He⁺ in a hard sphere with a magnetic field

In atomic units and without spin, H = ½(p + A)² − 2/r, with A = 5(−y, x, 0), in the continuum ball r < 1, with ψ = 0 at its wall. Enclose E, the lowest level with L_z = −1 and odd parity in z. Levels are counted within that sector.

Bounds are rounded outwards (lower ones and floors down, upper ones up). Gaps come from the printed numbers.

Split off U = 12.5(x² + y²), which is at least 0 in the ball. The rest, including 5L_z, separates, and local energies bound its first levels:
level | orbital | at least
1 | 3d | 8.31
2 | 5g | 25.58
3 | 4d | 32.25

Try f = r²(1 − r)Y(2, −1), where Y(ℓ, m) are normalized spherical harmonics with Condon–Shortley signs.
  (x² + y²)Y(2, −1) = r²[(4/7)Y(2, −1) − (2√6/21)Y(4, −1)], and ⟨r²⟩ = 28/55.
With ⟨½p²⟩ = 18 and ⟨1/r⟩ = 3/2, E ≤ 18 − 3 − 5 + 40/11 ≤ 13.64, and the variance is 162.6. Temple's bound E ≥ ⟨H⟩ − variance/(ρ − ⟨H⟩) needs a floor ρ under level 2 but above ⟨H⟩, and 25.58 is one.

To raise it, replace U by sU, so that every level rises with s. A floor ρ for one level then stays valid at larger s. There, each negative root of (H − ρ)v = μ(H − ρ)²v in a basis gives a floor ρ + 1/μ for one of the levels below (Lehmann). With 56 polynomials, and each s chosen beforehand from their Ritz values:
s | floor used | new floors, from level 1 | seconds, given the matrices
1 | 32.25 for level 3 | 11.19, 28.79 | 0.003
With ρ = 28.79 as the floor for level 2, the single function f gives E ≥ 13.636 − 162.6/15.15 ≥ 2. Four orthogonal functions, each normalized, do better:
function | row of H | row of H² | coefficient
r²(1 − r)Y(2, −1) | 13.636, 8.553, −1.580, 0 | 348.519, 870.341, −88.138, −49.027 | 50
r²(1 − r)(r − 7/10)Y(2, −1) | 8.553, 42.747, −0.980, −1.212 | 870.341, 3634.610, −122.008, −210.562 | −12
r⁴(1 − r)Y(4, −1) | −1.580, −0.980, 35.482, 18.966 | −88.138, −122.008, 2181.728, 4434.071 | 4
r⁴(1 − r)(r − 11/14)Y(4, −1) | 0, −1.212, 18.966, 85.065 | −49.027, −210.562, 4434.071, 15887.888 | −1
That mixture has ⟨H⟩ ≈ 29916.009/2661 ≈ 11.242, ⟨H²⟩ ≈ 341901.888/2661 ≈ 128.486 and variance 2.10, so 11.12 ≤ E ≤ 11.25.

Lehmann's lower bound is Temple's for the best mixture. Here it and Ritz's upper bound use polynomials in r, x, y and z that vanish at the wall, and Δ ≈ 17.6 is the distance to level 2.
degree | functions | Lehmann from 25.58 | Lehmann from 28.79 | Ritz | gap/Δ | seconds, given the matrices
3 | 1 | 0 | 2 | 14 | 0.68 | 0.003
4 | 2 | 11.06 | 11.11 | 11.31 | 0.011 | 0.003
5 | 4 | 11.10 | 11.141 | 11.240 | 0.0056 | 0.003
6 | 6 | 11.1914 | 11.1947 | 11.1991 | 2.5e-4 | 0.003
7 | 9 | 11.1968 | 11.19778 | 11.19826 | 2.7e-5 | 0.003
9 | 16 | 11.1980568 | 11.1980580 | 11.1980603 | 1.3e-7 | 0.003

The best function has ⟨x² + y²⟩ ≈ 0.219 (f has 0.291), and its largest weights are 0.99466 on Y(2, −1), 0.00533 on Y(4, −1) and 9.1e-6 on Y(6, −1) (uncertified).

Scaling the applied field:
factor | steps in s | level 2's floor before | after | lower | upper
0.1 | 0 | 30.08 | 30.08 | 12.8404 | 12.8405
0.3 | 0 | 29.08 | 29.08 | 12.0829 | 12.0830
0.7 | 0 | 27.08 | 27.08 | 11.2639 | 11.2640
1 | 1 | 25.58 | 28.79 | 11.1980 | 11.1981
1.3 | 1 | 24.08 | 29.28 | 11.5221 | 11.5223